The order of the low levels of CHeH⁷⁺ (line, R = 0.5 bohr)

Two electrons move in the continuum around fixed nuclei: He, C and H lie on a line in that order, with spacing R, where R = 0.5. In atomic units Ĥ = h₁ + h₂ + 1/r₁₂, with h = −∇²/2 − 2/r_He − 6/r_C − 1/r_H. Energies omit the nuclear repulsion, 6/0.5 + 12/0.5 + 2/1 = 38. The point group is C∞v, of whose rotations about the z axis only multiples of 45° are used to sort the states. Levels are numbered 1¹Σ⁺, 2¹Σ⁺, … in each sector. How much of their order can be proved?

Bounds are rounded outwards (lower ones down, upper ones up). Gaps come from the printed numbers.

The states of h below −2.1 are counted by the eigenvalues above 1 of its Birman–Schwinger kernel. Expanding that in 1950 Sturmians, with a bound on the rest, shows that eigenvalue number 31 is at most 0.901, so there are only 30: 10×σ + 6×π + 3×δ + φ. Gaussian orbitals |i⟩ approximate those, and 5×σ + 3×π + δ more allow for correlation. Bounds on their residuals prove h ≥ Σ eᵢ|i⟩⟨i| − 2.1(1 − P), where P projects on all 43. These are the main ones used below, with their radius about the centre of charge, their mean inverse distance from each kind of centre (which shows where they sit) and their e:

orbital | √⟨r²⟩ | ⟨1/r_He⟩ | ⟨1/r_C⟩ | ⟨1/r_H⟩ | e
1σ | 0.289 | 2.07 | 6.01 | 1.96 | −24.016
2σ | 0.640 | 2.85 | 2.04 | 1.57 | −10.610
1π | 0.731 | 1.44 | 1.82 | 1.33 | −8.434
3σ | 0.880 | 1.15 | 1.92 | 1.81 | −8.171
4σ | 1.2 | 1.24 | 1.09 | 1.26 | −4.936
2π | 1.3 | 1.01 | 0.99 | 0.98 | −4.526
5σ | 1.5 | 1.08 | 0.94 | 0.76 | −4.498
1δ | 1.3 | 0.85 | 0.92 | 0.82 | −4.232
3π | 1.7 | 0.76 | 0.88 | 0.74 | −4.014
6σ | 1.8 | 0.63 | 0.89 | 0.83 | −3.869

Without repulsion a configuration has its bare energy, the sum of its e. A state with an electron outside P is only known to lie above −24.016 − 2.1 = −26.116, a ceiling on every bound from these orbitals. Bazley's projection restores part of the repulsion: by Cauchy–Schwarz, 1/r₁₂ is at least the operator that is (Q r₁₂ Q)⁻¹ on a set Q of configurations and 0 elsewhere, so that replacement lowers every level. Here Q holds all 1849 products, and the true Ĥ in the same space gives upper bounds (29 s). Each gap is relative to the level's distance below the one-electron ion at −24.014.

level | leading configuration (uncertified) | its bare energy | lower | upper | gap
1¹Σ⁺ | (1σ)² 99% | −24.016 − 24.016 = −48.032 | −44.670 | −44.401 | 1.3%
1³Σ⁺ | 1σ 2σ over 99% | −24.016 − 10.610 = −34.626 | −33.006 | −32.978 | 0.31%
2¹Σ⁺ | 1σ 2σ 98% | −24.016 − 10.610 = −34.626 | −32.687 | −32.584 | 1.2%
1³Π | 1σ 1π 99% | −24.016 − 8.434 = −32.450 | −30.933 | −30.909 | 0.35%
2³Σ⁺ | 1σ 3σ 99% | −24.016 − 8.171 = −32.187 | −30.869 | −30.852 | 0.25%
1¹Π | 1σ 1π 98% | −24.016 − 8.434 = −32.450 | −30.738 | −30.673 | 0.98%
3¹Σ⁺ | 1σ 3σ 97% | −24.016 − 8.171 = −32.187 | −30.606 | −30.523 | 1.3%
3³Σ⁺ | 1σ 4σ 96% | −24.016 − 4.936 = −28.952 | −27.953 | −27.926 | 0.69%
4¹Σ⁺ | 1σ 4σ 96% | −24.016 − 4.936 = −28.952 | −27.939 | −27.907 | 0.82%
4³Σ⁺ | 1σ 5σ 96% | −24.016 − 4.498 = −28.514 | −27.705 | −27.681 | 0.65%
5¹Σ⁺ | 1σ 5σ 95% | −24.016 − 4.498 = −28.514 | −27.647 | −27.597 | 1.4%
2³Π | 1σ 2π 98% | −24.016 − 4.526 = −28.542 | −27.629 | −27.602 | 0.75%
2¹Π | 1σ 2π 97% | −24.016 − 4.526 = −28.542 | −27.623 | −27.592 | 0.87%
1³Δ | 1σ 1δ 97% | −24.016 − 4.232 = −28.248 | −27.398 | −27.372 | 0.77%
1¹Δ | 1σ 1δ 97% | −24.016 − 4.232 = −28.248 | −27.394 | −27.367 | 0.81%
3³Π | 1σ 3π 96% | −24.016 − 4.014 = −28.030 | −27.264 | −27.245 | 0.59%
3¹Π | 1σ 3π 94% | −24.016 − 4.014 = −28.030 | −27.211 | −27.173 | 1.2%
5³Σ⁺ | 1σ 6σ 97% | −24.016 − 3.869 = −27.885 | −27.191 | −27.173 | 0.57%

The same calculation puts every other level at −27.125 or above, so exactly 5·1 + 4·2 + 5·3 + 4·6 = 52 states lie lower, counting each level's spin and spatial degeneracy. The proved order is 1¹Σ⁺ < 1³Σ⁺ < 2¹Σ⁺ < 1³Π < 2³Σ⁺ < 1¹Π < 3¹Σ⁺ < {3³Σ⁺, 4¹Σ⁺} < 4³Σ⁺ < {5¹Σ⁺, 2³Π, 2¹Π} < {1³Δ, 1¹Δ} < 3³Π < {3¹Π, 5³Σ⁺}, with overlapping enclosures in braces. Repulsion puts 2³Σ⁺ below 1¹Π, although 1σ 3σ starts 0.263 above 1σ 1π.

Separate Temple–Lehmann bounds with correlated Gaussians narrow 1¹Σ⁺ to [−44.4119203, −44.4119030], 1³Σ⁺ to [−32.982857, −32.982058], 2¹Σ⁺ to [−32.59357, −32.59297], 1³Π to [−30.91356, −30.91192] and 3¹Σ⁺ to [−30.53178, −30.53098].

Where one configuration makes up at least half of both a triplet and a singlet of the same symmetry, the best of these enclosures test Hund's rule. The means are those of the pure configuration in each spin:

configuration | levels | ⟨r₁₂⟩ | ⟨1/r₁₂⟩ | singlet − triplet | lower level
1σ 2σ | 1³Σ⁺, 2¹Σ⁺ | 0.698, 0.620 | 1.68, 2.13 | [0.388488, 0.389887] | triplet
1σ 1π | 1³Π, 1¹Π | 0.751, 0.693 | 1.59, 1.89 | [0.17392, 0.24056] | triplet
1σ 3σ | 2³Σ⁺, 3¹Σ⁺ | 0.856, 0.833 | 1.37, 1.76 | [0.32022, 0.33802] | triplet
1σ 4σ | 3³Σ⁺, 4¹Σ⁺ | 1.11, 1.11 | 1.07, 1.10 | [−0.013, 0.046] | undecided
1σ 5σ | 4³Σ⁺, 5¹Σ⁺ | 1.46, 1.45 | 0.851, 0.946 | [0.034, 0.108] | triplet
1σ 2π | 2³Π, 2¹Π | 1.20, 1.20 | 0.977, 0.994 | [−0.021, 0.037] | undecided
1σ 1δ | 1³Δ, 1¹Δ | 1.28, 1.28 | 0.912, 0.922 | [−0.022, 0.031] | undecided
1σ 3π | 3³Π, 3¹Π | 1.59, 1.57 | 0.810, 0.895 | [0.034, 0.091] | triplet